Six quantum particles joined as a network of 6 bonds: bounds from springs

Six distinguishable particles of mass 1, except that number 6 has mass 10, move in the two-dimensional continuum at zero total momentum. They are bonded along 15, 26, 34, 45, 46, 56, and H = Σpᵢ²/2mᵢ + Σ_bonds v(r), with ħ = 1. Bound the ground-state energy E for v = √r and v = r.

Bounds are rounded outwards (lower ones down, upper ones up), and the constants in their formulas in the safe direction. Percentages come from the printed numbers.

If the kinetic energy is at least Σap², with each p conjugate to its bond, then E is at least the sum of the lowest levels e(a) of ap² + v. The naive split divides each particle's 1/2m equally among its bonds. Any springs kr²/2 on the bonds give a split that wastes nothing: if their ground state has ⟨r²⟩ = D on a bond, then a = kD²/2 and p = Σₗ⟨rₗ·r⟩pₗ/⟨r²⟩ (optimized Hall–Post). In the tables D, a and e are rounded down in turn, and sums count each bond of a row. For k = 1 the normal modes' z = ω² solve (2z − 1)(5z² − 19z + 15)(z² − 5z + 3) = 0, and are 0.500, 0.697, 1.12, 2.68, 4.30, so Σω = ΣD ≈ 6.31.
bonds | naive a | D | a
15, 34 | 1/2 + 1/6 = 2/3 | 1.31581 | 0.86567
26 | 1/2 + 1/60 = 31/60 | 1.04629 | 0.54736
45 | 1/6 + 1/6 = 1/3 | 1.08434 | 0.58789
46, 56 | 1/6 + 1/60 = 11/60 | 0.77467 | 0.30005

For v = √r, scaling gives e(a) ≥ 1.51575 a^(1/5). The best springs obey k ∝ 1/D^(3/4), solved by iteration (0.04 s) and rounded.
bond | naive e | e at k = 1 | tuned k | D | a | e
15 (×2) | 1.3976 | 1.47264 | 0.58 | 1.69789 | 0.83602 | 1.46241
26 | 1.3282 | 1.34363 | 0.74 | 1.21586 | 0.54697 | 1.34344
45 | 1.2167 | 1.36297 | 0.75 | 1.20294 | 0.54264 | 1.34131
46 (×2) | 1.0796 | 1.19142 | 1 | 0.81445 | 0.33166 | 1.21553
Summing over bonds gives E ≥ 7.4993 (naive), 8.03472 (k = 1) and 8.04063 (tuned k). Parabolas α + 0.42 kr²/2 that touch v lie above it, so envelope theory gives Σα + Σω ≤ 5.2498 + 5.4005 × √0.42, and E ≤ 8.7498. A Gaussian with variances sD has ⟨H⟩ ≤ 1.3502/s + 6.7696 s^(1/4), so E ≤ 8.0883 at s = 0.835. Write it as exp(−ρ²/4s). Any function of this hyperradius ρ sees at most −0.54008∇² + 3.8800 √ρ in 10 dimensions, the operator that reproduces those terms, so E ≤ 8.0752. A sum of 50 Gaussians reaches 8.0511 (3.0 s).
Thus 8.04063 ≤ E ≤ 8.0511. Relative to the best upper bound, the three splits fall short by 6.9%, 0.20% and 0.13%, and the envelope misses by 8.7%. Tuning the springs closes 36% of the gap left at k = 1.

For v = r, scaling gives e(a) ≥ 1.73721 a^(1/3). The best springs obey k ∝ 1/√D, solved by iteration (0.05 s) and rounded.
bond | naive e | e at k = 1 | tuned k | D | a | e
15 (×2) | 1.5175 | 1.65565 | 0.72 | 1.53525 | 0.84851 | 1.64464
26 | 1.3939 | 1.42105 | 0.84 | 1.14136 | 0.54713 | 1.42085
45 | 1.2045 | 1.45529 | 0.83 | 1.16021 | 0.55862 | 1.43073
46 (×2) | 0.9868 | 1.16301 | 1 | 0.79988 | 0.31990 | 1.18811
Summing over bonds gives E ≥ 7.6070 (naive), 8.51366 (k = 1) and 8.51708 (tuned k). Parabolas α + 1.16 kr²/2 that touch v lie above it, so envelope theory gives Σα + Σω ≤ 3.0919 + 5.7323 × √1.16, and E ≤ 9.2658. A Gaussian with variances sD has ⟨H⟩ ≤ 1.4331/s + 8.0367 √s, so E ≤ 8.5490 at s = 0.503. Functions of its hyperradius see at most −0.57324∇² + 2.6057 ρ in 10 dimensions, so E ≤ 8.5399. A sum of 50 Gaussians reaches 8.5237 (2.6 s).
Thus 8.51708 ≤ E ≤ 8.5237. Relative to the best upper bound, the three splits fall short by 11%, 0.12% and 0.078%, and the envelope misses by 8.7%. Tuning the springs closes 34% of the gap left at k = 1.